Which solvable potential comes closest to the Hellmann pseudopotential?

In the continuum in three dimensions, H = −½∇² + V(r) in atomic units, with V(r) = −1/r + 5e^(−0.1r)/r. With n radial nodes, bound the levels (n = 0, ℓ = 3), (n = 1, ℓ = 2), (n = 0, ℓ = 4) and (n = 0, ℓ = 6) by pointwise comparison with solvable potentials. Errors, in brackets, are relative to the binding energy.

Bounds are rounded outwards (lower ones down, upper ones up); bounds on U − W may have an extra margin. Errors and the gap come from the printed numbers.

Let U be V plus the centrifugal term. If U − W ≥ c everywhere, min–max puts each level above c plus W's level, and U − W ≤ c puts it below. Each c is proved in interval arithmetic, for rounded parameters. Only some of the forms tried are listed. On each side the last is the best, leaving aside any that barely improves on a simpler one. Errors are measured from the middle of the node count's interval.

For n = 0, ℓ = 3, U = −1/r + 5e^(−0.1r)/r + 6/r², and a validated node count gives −0.0161683 < E < −0.0161682.
- The Coulomb form, W = ½[s(s − 1)/r² − b/r], has the level ½[−b²/(2n + 2s)²]. With s = 4 and b = 0.855: W = 6/r² − 0.4275/r and U − W ≥ −0.01214, tightest at r ≈ 37. Adding ½[−(0.855/8)²] ≈ −0.00571 gives E ≥ −0.0179 (11%).
- The Morse form, W = ½[α²b²(e^(−2α(r − s)) − 2e^(−α(r − s)))], has the level ½[−α²(b − n − ½)²] if b > n + ½, on the whole line, which only lowers it. With α = 0.056, s = 35.5 and b = 2.27: W = 0.0080797472[e^(−0.112(r − 35.5)) − 2e^(−0.056(r − 35.5))] and U − W ≥ −0.0113445, tightest at r ≈ 30 and 50. Adding ½[−(0.056·1.77)²] ≈ −0.0049124 gives E ≥ −0.016257 (0.55%).
- From below, the search found no gain from moving s away from 4 in the Coulomb form.
- Kratzer, with s = 9.21 and b = 4.24: W = 37.80705/r² − 2.12/r and U − W ≤ 0.010422, tightest at r ≈ 43. Adding ½[−(4.24/18.42)²] ≈ −0.0264925 gives E ≤ −0.016070 (0.61%).
- The Eckart form, W = ½[s(s − 1)α²/sinh²(αr) − bα coth(αr)], has the level ½[−b²/(2n + 2s)² − α²(n + s)²] if b > 2α(n + s)². With α = 0.0064, s = 9.36 and b = 4.48: W = 0.001602551808/sinh²(0.0064r) − 0.014336 coth(0.0064r) and U − W ≤ 0.0143367, tightest at r ≈ 42 and ∞. Adding ½[−(4.48/18.72)² − 0.059904²] ≈ −0.0304304 gives E ≤ −0.016093 (0.47%).
The gap is 1.0%. This is how far the two best curves lie from U:
r | 25 | 32 | 42 | 53 | 65
probability inside r | 2% | 14% | 51% | 86% | 98%
Morse, below | 0.000265 | 0.000024 | 0.000049 | 0.000010 | 0.000296
Eckart, above | 0.000025 | 0.000060 | 0.000001 | 0.000131 | 0.000503

For n = 1, ℓ = 2, U = −1/r + 5e^(−0.1r)/r + 3/r², and a validated node count gives −0.013116 < E < −0.013115.
- Coulomb, with s = 3 and b = 0.855: W = 3/r² − 0.4275/r and U − W ≥ −0.01214, tightest at r ≈ 37. Adding ½[−(0.855/8)²] ≈ −0.00571 gives E ≥ −0.0179 (36%).
- Morse, with α = 0.052, s = 33.3 and b = 2.95: W = 0.01176578[e^(−0.104(r − 33.3)) − 2e^(−0.052(r − 33.3))] and U − W ≥ −0.010491, tightest at r ≈ 26 and 61. Adding ½[−(0.052·1.45)²] ≈ −0.002843 gives E ≥ −0.01334 (1.7%).
- Kratzer, with s = 8.56 and b = 3.89: W = 32.3568/r² − 1.945/r and U − W ≤ 0.007851, tightest at r ≈ 54. Adding ½[−(3.89/19.12)²] ≈ −0.020696 gives E ≤ −0.01284 (2.1%).
- Eckart, with α = 0.0052, s = 8.71 and b = 4.1: W = 0.000907923432/sinh²(0.0052r) − 0.01066 coth(0.0052r) and U − W ≤ 0.01067, tightest at r ≈ 53 and ∞. Adding ½[−(4.1/19.42)² − 0.050492²] ≈ −0.023561 gives E ≤ −0.01289 (1.7%).

For n = 0, ℓ = 4, U = −1/r + 5e^(−0.1r)/r + 10/r², and a validated node count gives −0.0138177 < E < −0.0138176.
- Coulomb, with s = 5 and b = 1.2: W = 10/r² − 0.6/r and U − W ≥ −0.00774, tightest at r ≈ 42. Adding ½[−(1.2/10)²] ≈ −0.00720 gives E ≥ −0.0150 (8.6%).
- Morse, with α = 0.052, s = 39.3 and b = 2.18: W = 0.0064252448[e^(−0.104(r − 39.3)) − 2e^(−0.052(r − 39.3))] and U − W ≥ −0.0100806, tightest at r ≈ 34 and 54. Adding ½[−(0.052·1.68)²] ≈ −0.0038159 gives E ≥ −0.013897 (0.57%).
- Kratzer, with s = 9.57 and b = 4.13: W = 41.00745/r² − 2.065/r and U − W ≤ 0.009592, tightest at r ≈ 46. Adding ½[−(4.13/19.14)²] ≈ −0.023280 gives E ≤ −0.01368 (1.0%).

For n = 0, ℓ = 6, U = −1/r + 5e^(−0.1r)/r + 21/r², and a validated node count gives −0.0093654 < E < −0.0093653.
- Coulomb, with s = 7 and b = 1.75: W = 21/r² − 0.875/r and U − W ≥ −0.001903, tightest at r ≈ 56. Adding ½[−(1.75/14)²] ≈ −0.007813 gives E ≥ −0.00972 (3.8%).
- Morse, with α = 0.041, s = 51.5 and b = 2.07: W = 0.00360145845[e^(−0.082(r − 51.5)) − 2e^(−0.041(r − 51.5))] and U − W ≥ −0.007352, tightest at r ≈ 45 and 69. Adding ½[−(0.041·1.57)²] ≈ −0.0020717 gives E ≥ −0.009424 (0.63%).
- The Pöschl–Teller form, W = ½[α²s(s − 1)/sinh²(αr) − α²b(b + 1) sech²(αr)], has the level ½[−α²(b − s − 2n)²] if b > s + 2n. With α = 0.019, s = 6.75 and b = 10.5: W = 0.00700565625/sinh²(0.019r) − 0.021795375 sech²(0.019r) and U − W ≥ −0.006883, tightest at r ≈ 76. Adding ½[−(0.019·3.75)²] ≈ −0.0025383 gives E ≥ −0.009422 (0.60%).
- Pöschl–Teller, with α = 0.014, s = 8.68 and b = 18.2: W = 0.0065329152/sinh²(0.014r) − 0.03424512 sech²(0.014r) and U − W ≤ 0.000162, tightest at r ≈ 61. Adding ½[−(0.014·9.52)²] ≈ −0.0088818 gives E ≤ −0.00871 (7.0%).
- Kratzer, with s = 10.4 and b = 3.66: W = 48.88/r² − 1.83/r and U − W ≤ 0.006299, tightest at r ≈ 62. Adding ½[−(3.66/20.8)²] ≈ −0.015481 gives E ≤ −0.00918 (2.0%).
- Eckart, with α = 0.0047, s = 10.6 and b = 3.94: W = 0.0011239392/sinh²(0.0047r) − 0.009259 coth(0.0047r) and U − W ≤ 0.00931, tightest at r ≈ 59. Adding ½[−(3.94/21.2)² − 0.04982²] ≈ −0.018511 gives E ≤ −0.00920 (1.8%).

By these comparisons, the step from (n = 0, ℓ = 4) up to (n = 1, ℓ = 2) is between 0.00034 and 0.00101, which proves their order.